The mean repulsion in the lowest [3,1]D level of four electrons on a many-valley donor of charge 10, from bounds on energies

In an isotropic effective-mass model, four electrons with spin and valley labels are bound to a fixed charge Z = 10. In the continuum and in effective hartree, H = Σᵢ(pᵢ²/2 − 10/rᵢ) + Σᵢ<ⱼ 1/rᵢⱼ. The sector [3,1]D has an orbital function of Young symmetry [3,1] (three electrons can share an orbital, but not four), L = 2 and even parity, with multiplets at E₁ ≤ E₂ ≤ …. Enclose the mean of A = Σᵢ<ⱼ 1/rᵢⱼ in the exact state at E₁.

Bounds are rounded outwards (lower ones down, upper ones up), with the last percentage rounded down. Widths and that percentage come from the printed numbers.

Let E(s) be the lowest [3,1]D level of H + sA. Using the exact state as a trial function for it gives E(s) ≤ E₁ + s⟨A⟩. So an upper bound on E₁ and a lower bound on E(s) confine ⟨A⟩, from below if s > 0 and from above if s < 0. With 320 Gaussians exp(−Σ aᵢⱼ rᵢ·rⱼ) times (uₓ + iu_y)(vₓ + iv_y), with u and v linear in the rᵢ, projected on [3,1]D, E₁ ≤ −134.77759. That state has ⟨A⟩ = 19.480, which isn't a bound. A separate calculation gives E₁ ≥ −134.780 and E₂ ≥ −133.605.

The free step is s = −1, where the sector begins with 1s³3d at −155.556. It gives ⟨A⟩ ≤ 20.779. For comparison, unscreened orbitals (1s³3d) have, in Slater integrals, 3F⁰(1s,1s) + 3F⁰(1s,3d) − G²(1s,3d)/5 = (15/8 + 5457/16384 − 81/327680)Z ≈ 2.2078Z = 22.078.

Smaller steps need Temple's inequality, and so a lower bound ρ on the second level of H + sA. For s > 0, A ≥ 0 lets ρ stay at −133.605. For s < 0, H + sA = (1 − |s|)H + |s|(H − A), so ρ = −133.605(1 − |s|) − 155.556|s| will do. We reoptimize the Gaussians for each s, and use the form of the inequality that weights the residual by inverse kinetic energy, in ball arithmetic. The sixth column is the width of E(s)'s enclosure divided by the size of s.
s | ρ | E(s) ≤ | E(s) ≥ | ⟨A⟩ | width per step | seconds
−0.03 | −134.264 | −135.36315 | −135.36636 | ≤ 19.626 | 0.11 | 310
−0.01 | −133.825 | −134.97252 | −134.97565 | ≤ 19.806 | 0.31 | 300
−0.003 | −133.671 | −134.83604 | −134.83913 | ≤ 20.52 | 1.0 | 320
0.003 | −133.605 | −134.71916 | −134.72242 | ≥ 18.39 | 1.1 | 300
0.01 | −133.605 | −134.58292 | −134.58684 | ≥ 19.075 | 0.39 | 300
0.03 | −133.605 | −134.19436 | −134.20098 | ≥ 19.220 | 0.22 | 270

The best steps are 0.03 and −0.03, so 19.220 ≤ ⟨A⟩ ≤ 19.626, a width of 2.1% of 19.480. At s = 0 the same inequality gives E₁ ≥ −134.78069, a width of only 0.0031. The upper bounds at s = 0 and ±0.03 bend as −1.3s², so a step costs about 1.3|s| + 0.0031/|s|. That is least at |s| = 0.049, where the two sides add up to 0.25, against the actual 0.41.

With −134.780 ≤ E₁ ≤ −134.77759, the virial theorem 2E₁ = ⟨A⟩ − 10⟨Σ1/rᵢ⟩ puts ⟨Σ1/rᵢ⟩ in [28.877, 28.919], against 31.11 without repulsion. By Jensen's inequality the mean distance between two electrons is at least 6/19.626 ≥ 0.305, and the trial state's is 0.873. The unscreened 22.078 is at least 12% too high.